# Completing a square for each off-diagonal term: one C–N π bond and one lone pair of the molecule C=NNC with its H5–C1–N2–N3 dihedral at 125°

The molecule C₂H₆N₂ (SMILES C=NNC, with its heavy atoms numbered from the left), turned about its C1–N2 bond so that the dihedral H5–C1–N2–N3 is 125° (from 175°). Bond lengths in Å: C1–N2 1.26. We keep 4 electrons in 3 localized RHF/6-31G orbitals, and freeze the other 28. Filled in the mean field: 1 = sp(N2), 2 = π(C1–N2). Empty: 3 = π*(C1–N2). Only the repulsion integrals that round to at least 10 millihartree in size are kept, and the mean field of the others is included in h.

H = Σ h_pq E_pq + ½ Σ (pq|rs) (E_pq E_rs − δ_qr E_ps), where E_pq = a†_p↑ a_q↑ + a†_p↓ a_q↓. It is defined by these rounded integrals, in units of 5 millihartree, with h_pq = h_qp and (pq|rs) = (qp|rs) = (rs|pq). Any others are zero.
h11 = −436, h22 = −362, h33 = −306, h12 = 7, h23 = 64
(11|11) = 153, (11|22) = 92, (11|33) = 98, (22|22) = 98, (22|33) = 99, (33|33) = 104
(12|12) = 6, (13|13) = 8, (23|23) = 30
(11|23) = −32, (22|23) = −6, (33|23) = −9
(12|13) = −7

Proved bounds are rounded outwards, the gaps between them come from the printed numbers, and a number after “at most” is rounded up. Means, estimates and other approximate numbers below are rounded one at a time, so a list of them can miss its exact total in the last digit, and one that shows as zero may just be small. The bounds and gains that are used to compare choices come from unrounded coefficients, so a proof with rounded ones can differ from them. Choices that are combined are tuned again together, so their gains do not simply add.

The aim is to bound the lowest energy E with two up and two down electrons from below, by using the Cauchy–Schwarz inequality to trade every term that moves electrons for terms that only count them.

## A trial state

H is small enough to diagonalize numerically, so we use the ground state and its energy to choose a short trial state, allowing up to nine configurations and 30 determinants in all. For an upper bound, mix these configurations, where |220⟩ means a†_1↑ a†_1↓ a†_2↑ a†_2↓ acting on the vacuum, and so on:
φ1 = |220⟩
φ2 = |202⟩
φ3 = |022⟩
The determinant |220⟩ has the energy −2·436 − 2·362 + 153 + 98 + 4·92 − 2·6 = −989. By the Slater–Condon rules, the lower triangle of ⟨φi|H + 989|φj⟩ is
φ1: 0
φ2: 30, 138
φ3: 8, 6, 191
Take ψ = 50 φ1 − 10 φ2 − 2 φ3. Then ⟨ψ|H + 989|ψ⟩ = −16796 and ⟨ψ|ψ⟩ = 2604, so E ≤ −989 − 16796/2604 ≤ −995.45.

## The terms to pay for

Write a1 = a_1↑ and b1 = a_1↓, x1 = a1†a1 and y1 = b1†b1 for their occupations, x1′ = 1 − x1, and so on. Let D be the part of H that is diagonal in these occupations. The ground state can be taken even or odd under reversing all spins. Then a term and its mirror image have the same mean, so we add their coefficients, and we average over each determinant and its mirror image. Measured from −989, D has the values
|220⟩ 0, |↑2↓⟩ 65, |2↑↓⟩ 67, |↑↓2⟩ 131, |202⟩ 138, |022⟩ 191

The amplitude of a single hop can depend on the other occupations. Wherever the hop can act, we can rewrite it by using x + x′ = 1 and the fixed numbers of electrons: the x′ add up to 1 and the y′ add up to 1. We choose the form whose pieces will be cheapest, which usually means factors that are rarely 1 in ψ:
a2†a1: 14 becomes 14 y1′ + 14 y2′ + 14 y3′
a3†a2: 128 − 50 x1 − 64 y1 − 12 y2 − 18 y3 becomes 48 y1′ − 4 y2′ + 2 y3′

The rest of H is then Σ t (X + X†), with these terms.

| term | X | t | 2t ⟨X⟩ in ψ |
| --- | --- | --- | --- |
| 1 | a1†b2†b1a2 | 6 | 0.00 |
| 2 | a1†b3†b1a2 | −14 | 0.00 |
| 3 | a1†b3†b1a3 | 8 | 0.00 |
| 4 | a2†b2†b1a1 | 6 | 0.09 |
| 5 | a2†b3†b1a1 | −14 | 0.00 |
| 6 | a2†b3†b2a3 | 30 | 0.00 |
| 7 | a3†b3†b1a1 | 8 | −0.61 |
| 8 | a3†b3†b2a2 | 30 | −11.52 |
| 9 | y1′a2†a1 | 14 | 0.00 |
| 10 | y2′a2†a1 | 14 | 0.00 |
| 11 | y3′a2†a1 | 14 | 0.00 |
| 12 | y1′a3†a2 | 48 | 0.00 |
| 13 | y2′a3†a2 | −4 | 0.00 |
| 14 | y3′a3†a2 | 2 | 0.00 |

## Choosing how to factor each term

If X = ±A†B, and α and β are positive with αβ ≥ t², then
α A†A + β B†B + t (X + X†) = (αA ± tB)†(αA ± tB)/α + (β − t²/α) B†B ≥ 0.
So the term can be traded for −α A†A − β B†B, which is diagonal. In a state where these two have the means p and q, the best ratio is α/β = q/p, and the trade costs 2|t| √(pq). We want the factoring with the smallest pq, among those with at most two fermion operators in each factor. To estimate p and q, use ψ, adding 0.001 to the probability of every determinant, without normalizing again, so that none is free.

Term 5, a2†b3†b1a1:
(b3a2)†(b1a1): ⟨x2y3⟩ ≈ 0.00554 and ⟨x1y1⟩ ≈ 1.00246, which costs about 2.09
−(b1†a2)†(b3†a1): ⟨x2y1′⟩ ≈ 0.00354 and ⟨x1y3′⟩ ≈ 0.96206, which costs about 1.63
(a1†a2)†(b3†b1): ⟨x1′x2⟩ ≈ 0.00454 and ⟨y1y3′⟩ ≈ 0.96306, which costs about 1.85
(b1†b3)†(a2†a1): ⟨y1′y3⟩ ≈ 0.0045 and ⟨x1x2′⟩ ≈ 0.0414, which costs about 0.38
−(a1†b3)†(a2†b1): ⟨x1′y3⟩ ≈ 0.0035 and ⟨x2′y1⟩ ≈ 0.0404, which costs about 0.33
(a1†b1†)†(a2†b3†): ⟨x1′y1′⟩ ≈ 0.0025 and ⟨x2′y3′⟩ ≈ 0.0010, which costs about 0.04
Take (a1†b1†)†(a2†b3†).

Term 6, a2†b3†b2a3:
(b3a2)†(b2a3): ⟨x2y3⟩ ≈ 0.0055 and ⟨x3y2⟩ ≈ 0.0055, which costs about 0.33
−(b2†a2)†(b3†a3): ⟨x2y2′⟩ ≈ 0.002 and ⟨x3y3′⟩ ≈ 0.002, which costs about 0.12
(a3†a2)†(b3†b2): ⟨x2x3′⟩ ≈ 0.963 and ⟨y2y3′⟩ ≈ 0.963, which costs about 57.78
(b2†b3)†(a2†a3): ⟨y2′y3⟩ ≈ 0.0414 and ⟨x2′x3⟩ ≈ 0.0414, which costs about 2.48
−(a3†b3)†(a2†b2): ⟨x3′y3⟩ ≈ 0.002 and ⟨x2′y2⟩ ≈ 0.002, which costs about 0.12
(a3†b2†)†(a2†b3†): ⟨x3′y2′⟩ ≈ 0.001 and ⟨x2′y3′⟩ ≈ 0.001, which costs about 0.06
Take (a3†b2†)†(a2†b3†).

Term 7, a3†b3†b1a1:
(b3a3)†(b1a1): ⟨x3y3⟩ ≈ 0.044 and ⟨x1y1⟩ ≈ 1.002, which costs about 3.36
−(b1†a3)†(b3†a1): ⟨x3y1′⟩ ≈ 0.0035 and ⟨x1y3′⟩ ≈ 0.9621, which costs about 0.93
(a1†a3)†(b3†b1): ⟨x1′x3⟩ ≈ 0.00454 and ⟨y1y3′⟩ ≈ 0.96306, which costs about 1.06
(b1†b3)†(a3†a1): ⟨y1′y3⟩ ≈ 0.00454 and ⟨x1x3′⟩ ≈ 0.96306, which costs about 1.06
−(a1†b3)†(a3†b1): ⟨x1′y3⟩ ≈ 0.0035 and ⟨x3′y1⟩ ≈ 0.9621, which costs about 0.93
(a1†b1†)†(a3†b3†): ⟨x1′y1′⟩ ≈ 0.00254 and ⟨x3′y3′⟩ ≈ 0.96106, which costs about 0.79
Take (a1†b1†)†(a3†b3†).

Term 8, a3†b3†b2a2:
(b3a3)†(b2a2): ⟨x3y3⟩ ≈ 0.04394 and ⟨x2y2⟩ ≈ 0.96560, which costs about 12.36
−(b2†a3)†(b3†a2): ⟨x3y2′⟩ ≈ 0.0404 and ⟨x2y3′⟩ ≈ 0.9621, which costs about 11.83
(a2†a3)†(b3†b2): ⟨x2′x3⟩ ≈ 0.0414 and ⟨y2y3′⟩ ≈ 0.9631, which costs about 11.98
(b2†b3)†(a3†a2): ⟨y2′y3⟩ ≈ 0.0414 and ⟨x2x3′⟩ ≈ 0.9631, which costs about 11.98
−(a2†b3)†(a3†b2): ⟨x2′y3⟩ ≈ 0.0404 and ⟨x3′y2⟩ ≈ 0.9621, which costs about 11.83
(a2†b2†)†(a3†b3†): ⟨x2′y2′⟩ ≈ 0.0394 and ⟨x3′y3′⟩ ≈ 0.9611, which costs about 11.68
Take (a2†b2†)†(a3†b3†).

Term 10, y2′a2†a1:
(b2†a2)†(b2†a1): ⟨x2y2′⟩ ≈ 0.002 and ⟨x1y2′⟩ ≈ 0.040, which costs about 0.25
−(a1†b2†)†(a2†b2†): ⟨x1′y2′⟩ ≈ 0.0010 and ⟨x2′y2′⟩ ≈ 0.0394, which costs about 0.18
(y2′)†(a2†a1): ⟨y2′⟩ ≈ 0.0414 and ⟨x1x2′⟩ ≈ 0.0414, which costs about 1.16
(a1†a2)†(y2′): ⟨x1′x2⟩ ≈ 0.0045 and ⟨y2′⟩ ≈ 0.0414, which costs about 0.38
Take −(a1†b2†)†(a2†b2†).

## Balancing the squares

Factor the other terms by the same rule. The bound will be the lowest value of what is left of D, so no determinant may be lowered too far. Each proof is tuned with a small margin for rounding and a slight preference for small α and β, which can lower its bound a little. With the ratios that suit ψ, |2↑↓⟩ would be left at about −24.7. Shifting the ratios numerically, to make the lowest value as high as possible, gives these.

| term | t | X | α A†A | β B†B | slack in ψ |
| --- | --- | --- | --- | --- | --- |
| 1 | 6 | (a2†b1†)†(a1†b2†) | 6 x2′y1′ | 6 x1′y2′ | 0.00 |
| 2 | −14 | (a2†b1†)†(a1†b3†) | 10.72 x2′y1′ | 18.3 x1′y3′ | 0.00 |
| 3 | 8 | (a3†b1†)†(a1†b3†) | 8 x3′y1′ | 8 x1′y3′ | 0.00 |
| 4 | 6 | (a1†b1†)†(a2†b2†) | 24 x1′y1′ | 1.5 x2′y2′ | 0.19 |
| 5 | −14 | (a1†b1†)†(a2†b3†) | 11.74 x1′y1′ | 16.7 x2′y3′ | 0.02 |
| 6 | 30 | (a3†b2†)†(a2†b3†) | 30 x3′y2′ | 30 x2′y3′ | 0.00 |
| 7 | 8 | (a1†b1†)†(a3†b3†) | 156 x1′y1′ | 0.42 x3′y3′ | 0.03 |
| 8 | 30 | (a2†b2†)†(a3†b3†) | 141 x2′y2′ | 6.39 x3′y3′ | 0.03 |
| 9 | 14 | −(a1†b1†)†(a2†b1†) | 4.68 x1′y1′ | 41.9 x2′y1′ | 0.01 |
| 10 | 14 | −(a1†b2†)†(a2†b2†) | 173 x1′y2′ | 1.14 x2′y2′ | 0.04 |
| 11 | 14 | −(a1†b3†)†(a2†b3†) | 46 x1′y3′ | 4.27 x2′y3′ | 0.00 |
| 12 | 48 | −(a2†b1†)†(a3†b1†) | 36.63 x2′y1′ | 62.9 x3′y1′ | 0.00 |
| 13 | −4 | −(a2†b2†)†(a3†b2†) | 0.85 x2′y2′ | 19 x3′y2′ | 0.03 |
| 14 | 2 | −(a2†b3†)†(a3†b3†) | 46 x2′y3′ | 0.09 x3′y3′ | 0.09 |

What is left of D is
|220⟩ −6.9, |↑2↓⟩ −6.6, |2↑↓⟩ −5.985, |↑↓2⟩ −6.125, |202⟩ −6.49, |022⟩ −5.42
Its lowest value gives E ≥ −989 − 6.9 = −995.9. That is at most 0.45 below the upper bound. The slacks in the table account for 0.44, and determinants that are left above the lowest for 0.02. Rounding accounts for the remaining −0.01.

## Looking for better squares

No ratios can do much better with these squares, because they can't rule out a mixture of determinants with about these probabilities, each including its mirror image, in which the terms lower the energy by as much as the squares allow:
|220⟩ 0.950, |↑2↓⟩ 0.00032, |2↑↓⟩ 0.0035, |↑↓2⟩ 0.00055, |202⟩ 0.043, |022⟩ 0.0025
These are rounded, and any under 0.000001 are left out, so they may not add up to exactly 1.

A new square can help only if it rules that mixture out.
- Another factoring can help only if its pq is smaller for the mixture.
- Putting 1 = a†a + aa† between A† and B, for any spin orbital, gives factors with one more fermion operator, which lower fewer determinants.
- A square of two products lets its term lower the energy, whatever its sign in ψ. If the term doesn't really lower the energy, add a third product that cancels the other two on ψ. Its cross terms change other terms' coefficients.

For each term, we scan all the other factorings, and all the ways to insert 1 just once in its present factoring, to find which cost least for the mixture. We also scan the terms' factors for a third product that cancels well. The candidates are the most promising few of each kind, judged by their costs and by the terms' signs in ψ.

With the best unrounded ratios, the squares so far give about −995.86. Here are the candidates that the scan picks, with costs from the unrounded probabilities, and each with the rise from that when all the ratios are balanced again (computed, not proved).
1. Factor some of term 4 as −(b1†a2)†(b2†a1). Its cost for the mixture goes from 0.12 to 0.13. Rise: 0.00.
2. Square a1†b1† + a2†b2† + 0.24 a3†b3† for term 4. That term's full cost for the mixture is 0.12, and it contributes 0.09 in ψ. Rise: 0.22.
3. Square a1†b1† − a2†b3† − 0.2 a2†b2† for term 5. That term's full cost for the mixture is 0.06, and it contributes 0.00 in ψ. Rise: 0.00.
4. Factor some of term 13 as (b2†a3)†(b2†a2). Its cost for the mixture goes from 0.07 to 0.07. Rise: 0.00.
5. Square a2†b2† + a3†b2† + 0.2 a3†b3† for term 13. That term's full cost for the mixture is 0.07, and it contributes 0.00 in ψ. Rise: 0.00.
We add them in turn, largest rise first, and keep up to four that each gain more than 0.03 plus 6% of the gap to the upper bound, both alone and on top of those already kept. If together they close less than 15% of that gap, we keep none.
Take candidate 2, for a bound of about −995.64.

What can't be ruled out now is a mixture of determinants with about these probabilities, each including its mirror image, in which the terms lower the energy by as much as the squares allow:
|220⟩ 0.953, |↑2↓⟩ 0.00029, |2↑↓⟩ 0.0031, |↑↓2⟩ 0.00049, |202⟩ 0.042, |022⟩ 0.0014
These are rounded, and any under 0.000001 are left out, so they may not add up to exactly 1.

With the best unrounded ratios, the squares so far give about −995.64. Here are the candidates that the scan picks, with costs from the unrounded probabilities, and each with the rise from that when all the ratios are balanced again (computed, not proved).
1. Square a1†b1† − a2†b3† − 0.2 a2†b2† for term 5. That term's full cost for the mixture is 0.04, and it contributes 0.00 in ψ. Rise: 0.06.
2. Factor some of term 9 as (b1†a2)†(b1†a1). Its cost for the mixture goes from 0.02 to 0.02. Rise: 0.00.
3. Square a1†b1† − a2†b1† − 0.2 a2†b2† for term 9. That term's full cost for the mixture is 0.02, and it contributes 0.00 in ψ. Rise: 0.00.
4. Factor some of term 13 as (b2†a3)†(b2†a2). Its cost for the mixture goes from 0.06 to 0.07. Rise: 0.00.
5. Square a2†b2† + a3†b2† + 0.2 a3†b3† for term 13. That term's full cost for the mixture is 0.06, and it contributes 0.00 in ψ. Rise: 0.00.
Take candidate 1, for a bound of about −995.58.

We allow only two rounds, so we stop here.

## The improved proof

With |A|² = A†A, subtract
33.3|a1†b1† + a2†b2† + 0.24 a3†b3†|², which takes 33.3 x1′y1′ + 33.3 x2′y2′ + 1.91808 x3′y3′ from D
14|a1†b1† − a2†b3† − 0.2 a2†b2†|², which takes 14 x1′y1′ + 14 x2′y3′ + 0.56 x2′y2′ from D
That leaves t = −24.5 for term 4, t = 0 for term 5, t = 0.008 for term 7, t = 22.008 for term 8 and t = −1.2 for term 13.

| term | t | X | α A†A | β B†B | slack in ψ |
| --- | --- | --- | --- | --- | --- |
| 1 | 6 | (a2†b1†)†(a1†b2†) | 6 x2′y1′ | 6 x1′y2′ | 0.00 |
| 2 | −14 | (a2†b1†)†(a1†b3†) | 10.11 x2′y1′ | 19.4 x1′y3′ | 0.00 |
| 3 | 8 | (a3†b1†)†(a1†b3†) | 8 x3′y1′ | 8 x1′y3′ | 0.00 |
| 4 | −24.5 | (a1†b1†)†(a2†b2†) | 143 x1′y1′ | 4.2 x2′y2′ | 0.00 |
| 6 | 30 | (a3†b2†)†(a2†b3†) | 30 x3′y2′ | 30 x2′y3′ | 0.00 |
| 7 | 0.008 | (a1†b1†)†(a3†b3†) | 0.22 x1′y1′ | 0.01 x3′y3′ | 0.01 |
| 8 | 22.008 | (a2†b2†)†(a3†b3†) | 104 x2′y2′ | 4.66 x3′y3′ | 0.02 |
| 9 | 14 | −(a1†b1†)†(a2†b1†) | 6.19 x1′y1′ | 31.7 x2′y1′ | 0.01 |
| 10 | 14 | −(a1†b2†)†(a2†b2†) | 185 x1′y2′ | 1.06 x2′y2′ | 0.04 |
| 11 | 14 | −(a1†b3†)†(a2†b3†) | 40.7 x1′y3′ | 4.82 x2′y3′ | 0.00 |
| 12 | 48 | −(a2†b1†)†(a3†b1†) | 34.6 x2′y1′ | 66.6 x3′y1′ | 0.00 |
| 13 | −1.2 | −(a2†b2†)†(a3†b2†) | 0.19 x2′y2′ | 7.6 x3′y2′ | 0.01 |
| 14 | 2 | −(a2†b3†)†(a3†b3†) | 60 x2′y3′ | 0.07 x3′y3′ | 0.07 |

What is left of D is
|220⟩ −6.65808, |↑2↓⟩ −6.35, |2↑↓⟩ −6.21, |↑↓2⟩ −5.705, |202⟩ −5.31, |022⟩ −5.71
Its lowest value gives E ≥ −989 − 6.65808 = −995.65808. That is at most 0.21 below the upper bound. The slacks in the table account for 0.16, the squares of three products for 0.00, and determinants that are left above the lowest for 0.05.

## Result

So, rounding outwards, −995.66 ≤ E ≤ −995.45 is proved for this Hamiltonian. The window is 0.21 wide (about 1.1 millihartree), against the 6.45 by which the upper bound lies below the lowest determinant. Diagonalizing in floating point gives E ≈ −995.53, which isn't part of the proof.